Be₂He⁹⁺ as a scalene triangle: a two-sided bound from Temple's inequality, with the next level bounded by Sturmians

An electron moves around these fixed nuclei, with positions (x, y, z) in bohr:
  1: charge 2 at (−0.59, 0.16, 0)
  2: charge 4 at (−0.18, −0.17, 0)
  3: charge 4 at (0.26, 0.16, 0)
E is the ground-state energy. In atomic units, without the constant repulsion between the nuclei, H = −∇²/2 + V, where V is the sum over the nuclei of −(charge)/(distance from the nucleus). Write Δ for ∇².
A variational calculation with many Gaussians gives E ≈ −20.132 (computed). It guides the search, but the proof does not rely on it. The task is to bound E from both sides, without a basis set. Proved bounds are rounded outwards at each step, and the window comes from the printed bounds.

Let E₁ be the next level among states that are even in z, as the lowest one is. On these states (H − E)(H − E₁) ≥ 0, as no level lies between. For a trial state with mean ⟨H⟩ < E₁ and variance σ² = ⟨H²⟩ − ⟨H⟩², that gives
  ⟨H⟩ − σ²/(E₁ − ⟨H⟩) ≤ E ≤ ⟨H⟩ (Temple's inequality).
E₁ may be replaced by a proved lower bound that is still above ⟨H⟩, but not by a variational estimate, which is too high. So first bound E₁ from below.

Let T = (k² − ∇²)/2. By the Birman–Schwinger principle, H has as many levels below −k²/2 as −kT⁻¹V has eigenvalues above k. For one nucleus of charge Z, that operator's eigenvalues are Z/n, and its eigenfunctions are the Sturmians of shell n, which are hydrogen-like orbitals that all have the exponent k. Keep the shells n ≤ N on each nucleus, and raise its other eigenvalues to Z/(N + 1). In the inner product ⟨f|T|g⟩, that gives
  −kT⁻¹V ≤ C + F,
where the number C is the sum of Z/(N + 1) over the nuclei, and F is the sum of Z(1/n − 1/(N + 1)) times the projection on each shell that is kept. F has finite rank, so its eigenvalues are those of a small matrix of the Sturmians' overlaps. These are polynomials times exponentials, such as (1 + kR) exp(−kR) for two 1s Sturmians a distance R apart. If C plus F's second largest eigenvalue on these states is at most k, then E₁ ≥ −k²/2. Each step tries one more shell on each group of nuclei, up to N = 3, and keeps the best if it gains enough. Here are the smallest such k, rounded up, as shells are added, where N is listed for the groups of nuclei {1}, {2} and {3}:
  N | size of the matrix | C | k | F's two largest eigenvalues | −k²/2, rounded down
  1, 1, 1 | 3 | 5.000 | 6.79 | 2.244, 1.788 | −23.1
  2, 1, 1 | 6 | 4.667 | 6.46 | 2.353, 1.789 | −20.9
  1, 2, 1 | 6 | 4.333 | 6.35 | 2.843, 2.012 | −20.2 (kept)
  1, 1, 2 | 6 | 4.333 | 6.38 | 2.815, 2.046 | −20.4
  2, 2, 1 | 9 | 4.000 | 6.02 | 2.998, 2.011 | −18.2 (kept)
  1, 3, 1 | 12 | 4.000 | 6.23 | 3.176, 2.229 | −19.5
  1, 2, 2 | 9 | 3.667 | 6.1 | 3.255, 2.433 | −18.7
  3, 2, 1 | 15 | 3.833 | 5.88 | 3.143, 2.038 | −17.3
  2, 3, 1 | 15 | 3.667 | 5.91 | 3.339, 2.241 | −17.5
  2, 2, 2 | 12 | 3.333 | 5.78 | 3.441, 2.445 | −16.8 (kept)
  3, 2, 2 | 18 | 3.167 | 5.65 | 3.601, 2.476 | −16.0 (kept)
  2, 3, 2 | 18 | 3.000 | 5.68 | 3.779, 2.675 | −16.2
  2, 2, 3 | 18 | 3.000 | 5.71 | 3.757, 2.704 | −16.4
  3, 3, 2 | 24 | 2.833 | 5.55 | 3.947, 2.712 | −15.5 (kept)
  3, 2, 3 | 24 | 2.833 | 5.58 | 3.921, 2.742 | −15.6
  3, 3, 3 | 30 | 2.500 | 5.48 | 4.268, 2.977 | −15.1 (kept)
At k = 5.48, the condition was verified in interval arithmetic, which proves E₁ ≥ −15.1.

Terms that are alike share a coefficient, and are written as sums:
  Σ is over all the nuclei
  Σ_A is over nucleus 1
  Σ_B is over nucleus 2
  Σ_K is over the pair (1, 2), 0.53 apart
  Σ_L is over the pair (2, 3), 0.55 apart
  Σ_M is over the pair (1, 3), 0.85 apart
  Σ_T is over the triple (1, 2, 3)
Inside a sum, a, b and d are the electron's distances from the first, second and third nucleus. So |∇a| = 1 and Δa = 2/a, and c = ∇a·∇b is the cosine of the angle between the directions to the two nuclei. Also r² = x² + y² + z².

Now take ψ = P, with P a combination of Slater-like functions, so that Hψ = VP − ΔP/2. The variance is the mean square of Hψ/ψ − ⟨H⟩, the deviation of the local energy. The tables of regions show where that is large, but do not steer the search. Each round scans a fixed list of functions, with exponents and constants sized from the variational calculation, skipping any that are nearly combinations of those in use. Of the candidates that do not raise ⟨H⟩ too far, it keeps the one that gives the least σ². The others shown are sampled afterwards, favouring a low σ² or ⟨H⟩ but leaving out near-ties with the one kept. These rounds are only computed, and the last state is then treated rigorously.

Using the computed E, draw an exponent at random near 0.9√(−2E), and round it. Start with equal orbitals on all the nuclei, P = Σ(exp(−6.1a)).
Then ⟨H⟩ ≈ −16.89 and σ² ≈ 230. Temple's correction is about 230/1.8 ≈ 130.

Round 1. The variance comes from these regions:
  region | probability | share of σ² | mean deviation there
  within 0.2 of nucleus 1 | 13% | 67% | 21
  within 0.2 of nucleus 2 | 14% | 9% | 1
  within 0.2 of nucleus 3 | 12% | 12% | 5
  in between | 56% | 11% | −5
  over 0.5 from every nucleus | 5% | 1% | −5
Some of the candidates have these Laplacians:
  f = Σ_K(ab exp(−3.05a − 3.05b)), Δf = Σ_K((2a/b + 2b/a − 6.1a(2 + c) − 6.1b(2 + c) + 2c + 18.605ab(1 + c)) exp(−3.05a − 3.05b)).
  f = Σ_B(exp(−6.1a)/(1 + a)), Δf = Σ_B((−12.2/(a(1 + a)) + 37.21/(1 + a) − 2/(a(1 + a)²) + 12.2/(1 + a)² + 2/(1 + a)³) exp(−6.1a)).
  f = exp(−6.1√(0.1 + r²)), Δf = (37.21r²/(0.1 + r²) + 6.1r²/((0.1 + r²)√(0.1 + r²)) − 18.3/√(0.1 + r²)) exp(−6.1√(0.1 + r²)).
  f = Σ_K((a + b) exp(−3.05a − 3.05b)), Δf = Σ_K((2/a − 6.1(a + b)/a + 2/b − 6.1(a + b)/b − 12.2(1 + c) + 18.605(1 + c)(a + b)) exp(−3.05a − 3.05b)).
  f = Σ_B(exp(−20a)), Δf = Σ_B((400 − 40/a) exp(−20a)).
With the coefficients that minimize σ² for each of the 90 candidates, the results include:
  function | its coefficient | ⟨H⟩ | σ²
  Σ_K(ab exp(−3.05a − 3.05b)) | 25 | −17.37 | 33.1
  Σ_B(exp(−6.1a)/(1 + a)) | 0.61 | −17.55 | 219
  exp(−6.1√(0.1 + r²)) | 9.0 | −19.48 | 39.9
  Σ_K((a + b) exp(−3.05a − 3.05b)) | 17 | −17.35 | 30.4
  Σ_T((a + b + d) exp(−2.1a − 2.1b − 2.1d)) | 14 | −18.96 | 24.0
  Σ_B(exp(−20a)) | −0.15 | −16.93 | 215
Keep Σ_T((a + b + d) exp(−2.1a − 2.1b − 2.1d)). Rounded, P = Σ(exp(−6.1a)) + 14 Σ_T((a + b + d) exp(−2.1a − 2.1b − 2.1d)).
Then ⟨H⟩ ≈ −19.0 and σ² ≈ 24. Temple's correction is about 24/3.9 ≈ 6.2.

Round 2. The variance comes from these regions:
  region | probability | share of σ² | mean deviation there
  within 0.2 of nucleus 1 | 6% | 35% | 8
  within 0.2 of nucleus 2 | 10% | 40% | −8
  within 0.2 of nucleus 3 | 5% | 8% | −5
  in between | 66% | 14% | 0.5
  over 0.5 from every nucleus | 13% | 3% | 2.0
Some of the candidates have these Laplacians:
  f = Σ_A(a² exp(−20a)), Δf = Σ_A((6 − 120a + 400a²) exp(−20a)).
  f = Σ_M(exp(−6.1a)/(1 + b)), Δf = Σ_M((−12.2/(a(1 + b)) + 37.21/(1 + b) − 2/(b(1 + b)²) + 12.2c/(1 + b)² + 2/(1 + b)³) exp(−6.1a)).
  f = Σ_M(exp(−6.1b)/(0.3 + a)), Δf = Σ_M((−12.2/(b(0.3 + a)) + 37.21/(0.3 + a) − 2/(a(0.3 + a)²) + 12.2c/(0.3 + a)² + 2/(0.3 + a)³) exp(−6.1b)).
  f = Σ_K(exp(−4.88a − 1.22b)), Δf = Σ_K((−9.76/a − 2.44/b + 1.4884(17 + 8c)) exp(−4.88a − 1.22b)).
  f = Σ_A(exp(−6.1a)), Δf = Σ_A((37.21 − 12.2/a) exp(−6.1a)).
With the coefficients that minimize σ² for each of the 89 candidates, the results include:
  function | its coefficient | ⟨H⟩ | σ²
  Σ_A(a² exp(−20a)) | 47 | −18.92 | 23.1
  Σ_M(exp(−6.1a)/(1 + b)) | −1.8 | −19.78 | 6.22
  Σ_M(exp(−6.1b)/(0.3 + a)) | 1.8 | −19.17 | 21.0
  Σ_K(exp(−4.88a − 1.22b)) | −2.1 | −19.82 | 6.96
  Σ_A(exp(−6.1a)) | −0.95 | −19.81 | 6.02
Keep Σ_A(exp(−6.1a)). Rounded, P = Σ(exp(−6.1a)) + 6 Σ_T((a + b + d) exp(−2.1a − 2.1b − 2.1d)) − 0.95 Σ_A(exp(−6.1a)).
Then ⟨H⟩ ≈ −19.8 and σ² ≈ 6.1. Temple's correction is about 6.1/4.7 ≈ 1.3.

Round 3. The variance comes from these regions:
  region | probability | share of σ² | mean deviation there
  within 0.2 of nucleus 1 | 3% | 3% | 2.0
  within 0.2 of nucleus 2 | 13% | 27% | −3.2
  within 0.2 of nucleus 3 | 8% | 16% | −0.7
  in between | 65% | 43% | 0.3
  over 0.5 from every nucleus | 11% | 11% | 2.2
Some of the candidates have these Laplacians:
  f = Σ_L((a − b)² exp(−3.05a − 3.05b)), Δf = Σ_L((4(a − b)/a − 6.1(a − b)²/a − 4(a − b)/b − 6.1(a − b)²/b + 4(1 − c) + 18.605(1 + c)(a − b)²) exp(−3.05a − 3.05b)).
  f = Σ_L(ab exp(−5a − 5b)), Δf = Σ_L((2a/b + 2b/a − 10a(2 + c) − 10b(2 + c) + 2c + 50ab(1 + c)) exp(−5a − 5b)).
  f = Σ_L(exp(−6.1a − 3.05b)), Δf = Σ_L((−12.2/a − 6.1/b + 9.3025(5 + 4c)) exp(−6.1a − 3.05b)).
  f = Σ_B(exp(−6.1a)/(0.3 + a)), Δf = Σ_B((−12.2/(a(0.3 + a)) + 37.21/(0.3 + a) − 2/(a(0.3 + a)²) + 12.2/(0.3 + a)² + 2/(0.3 + a)³) exp(−6.1a)).
With the coefficients that minimize σ² for each of the 88 candidates, the results include:
  function | its coefficient | ⟨H⟩ | σ²
  Σ_L((a − b)² exp(−3.05a − 3.05b)) | −5.9 | −19.99 | 4.09
  Σ_L(ab exp(−5a − 5b)) | 37 | −20.07 | 2.49
  Σ_L(exp(−6.1a − 3.05b)) | 2.6 | −19.90 | 3.73
  Σ_B(exp(−6.1a)/(0.3 + a)) | 0.027 | −19.79 | 5.88
Keep Σ_L(ab exp(−5a − 5b)). Rounded, P = Σ(exp(−6.1a)) + 2 Σ_T((a + b + d) exp(−2.1a − 2.1b − 2.1d)) − 0.95 Σ_A(exp(−6.1a)) + 40 Σ_L(ab exp(−5a − 5b)).
Then ⟨H⟩ ≈ −20.07 and σ² ≈ 2.5. Temple's correction is about 2.5/5.0 ≈ 0.50.

Round 4. The variance comes from these regions:
  region | probability | share of σ² | mean deviation there
  within 0.2 of nucleus 1 | 1% | 1% | −0.7
  within 0.2 of nucleus 2 | 14% | 46% | −1.6
  within 0.2 of nucleus 3 | 12% | 34% | 0.4
  in between | 65% | 17% | 0.3
  over 0.5 from every nucleus | 8% | 2% | 0.1
Some of the candidates have these Laplacians:
  f = y exp(−6.1√(0.1 + r²))/(0.1 + r²), Δf = (−30.5y/((0.1 + r²)√(0.1 + r²)) − 10y/(0.1 + r²)² + 37.21r²y/(0.1 + r²)² + 30.5r²y/((0.1 + r²)²√(0.1 + r²)) + 8r²y/(0.1 + r²)³) exp(−6.1√(0.1 + r²)).
  f = Σ_L(exp(−4.88a − 1.22b)), Δf = Σ_L((−9.76/a − 2.44/b + 1.4884(17 + 8c)) exp(−4.88a − 1.22b)).
  f = x² exp(−6.1√(0.1 + r²))/(0.1 + r²), Δf = (2/(0.1 + r²) − 42.7x²/((0.1 + r²)√(0.1 + r²)) − 14x²/(0.1 + r²)² + 37.21r²x²/(0.1 + r²)² + 30.5r²x²/((0.1 + r²)²√(0.1 + r²)) + 8r²x²/(0.1 + r²)³) exp(−6.1√(0.1 + r²)).
With the coefficients that minimize σ² for each of the 87 candidates, the results include:
  function | its coefficient | ⟨H⟩ | σ²
  Σ_L(exp(−6.1a − 3.05b)) | 1.4 | −20.105 | 1.06
  y exp(−6.1√(0.1 + r²))/(0.1 + r²) | no gain (meaning under about 1%)
  Σ_L(exp(−4.88a − 1.22b)) | 0.97 | −20.105 | 1.20
  x² exp(−6.1√(0.1 + r²))/(0.1 + r²) | no gain
Keep Σ_L(exp(−6.1a − 3.05b)). Rounded, P = Σ(exp(−6.1a)) + 2.6 Σ_T((a + b + d) exp(−2.1a − 2.1b − 2.1d)) − 0.94 Σ_A(exp(−6.1a)) + 40 Σ_L(ab exp(−5a − 5b)) + 1.4 Σ_L(exp(−6.1a − 3.05b)).
Then ⟨H⟩ ≈ −20.11 and σ² ≈ 1.1. Temple's correction is about 1.1/5.0 ≈ 0.22.

Round 5. The variance comes from these regions:
  region | probability | share of σ² | mean deviation there
  within 0.2 of nucleus 1 | 1% | 2% | −0.3
  within 0.2 of nucleus 2 | 15% | 21% | −0.6
  within 0.2 of nucleus 3 | 11% | 42% | −0.4
  in between | 65% | 28% | 0.2
  over 0.5 from every nucleus | 8% | 7% | 0.2
Some of the candidates have these Laplacians:
  f = Σ_K((b² − a²) exp(−20b)), Δf = Σ_K((40a²/b − 120b − 400a² + 80ac + 400b²) exp(−20b)).
  f = Σ_M((a + b) exp(−3.05a − 3.05b)), Δf = Σ_M((2/a − 6.1(a + b)/a + 2/b − 6.1(a + b)/b − 12.2(1 + c) + 18.605(1 + c)(a + b)) exp(−3.05a − 3.05b)).
  f = Σ_L((b − a) exp(−6.1b)), Δf = Σ_L((−2/a + 2/b − 12.2(b − a)/b + 12.2(c − 1) + 37.21(b − a)) exp(−6.1b)).
  f = z² exp(−10√(0.1 + r²)), Δf = (2 + 100r²z²/(0.1 + r²) + 10r²z²/((0.1 + r²)√(0.1 + r²)) − 70z²/√(0.1 + r²)) exp(−10√(0.1 + r²)).
With the coefficients that minimize σ² for each of the 86 candidates, the results include:
  function | its coefficient | ⟨H⟩ | σ²
  Σ_K((b² − a²) exp(−20b)) | 0.14 | −20.109 | 0.842
  Σ_M((a + b) exp(−3.05a − 3.05b)) | −2.6 | −20.116 | 0.795
  Σ_L((b − a) exp(−6.1b)) | 0.061 | −20.106 | 1.04
  Σ_K((a + b) exp(−3.05a − 3.05b)) | no gain
  z² exp(−10√(0.1 + r²)) | −11 | −20.105 | 1.00
Keep Σ_M((a + b) exp(−3.05a − 3.05b)). Rounded, P = Σ(exp(−6.1a)) + 4.7 Σ_T((a + b + d) exp(−2.1a − 2.1b − 2.1d)) − 0.9 Σ_A(exp(−6.1a)) + 35 Σ_L(ab exp(−5a − 5b)) + 1.5 Σ_L(exp(−6.1a − 3.05b)) − 2.6 Σ_M((a + b) exp(−3.05a − 3.05b)).
Then ⟨H⟩ ≈ −20.11 and σ² ≈ 0.80. Temple's correction is about 0.80/5.0 ≈ 0.16.
One more round still finds a gain, but only five rounds were planned, so stop here.

For the last state kept, integration with interval arithmetic on boxes, with separate bounds at the nuclei and far away, gives −20.125 ≤ ⟨H⟩ ≤ −20.105 and σ² ≤ 0.817. Temple's correction is at most 0.817/5.00 ≤ 0.164, which proves −20.289 ≤ E ≤ −20.105, a window of 0.18.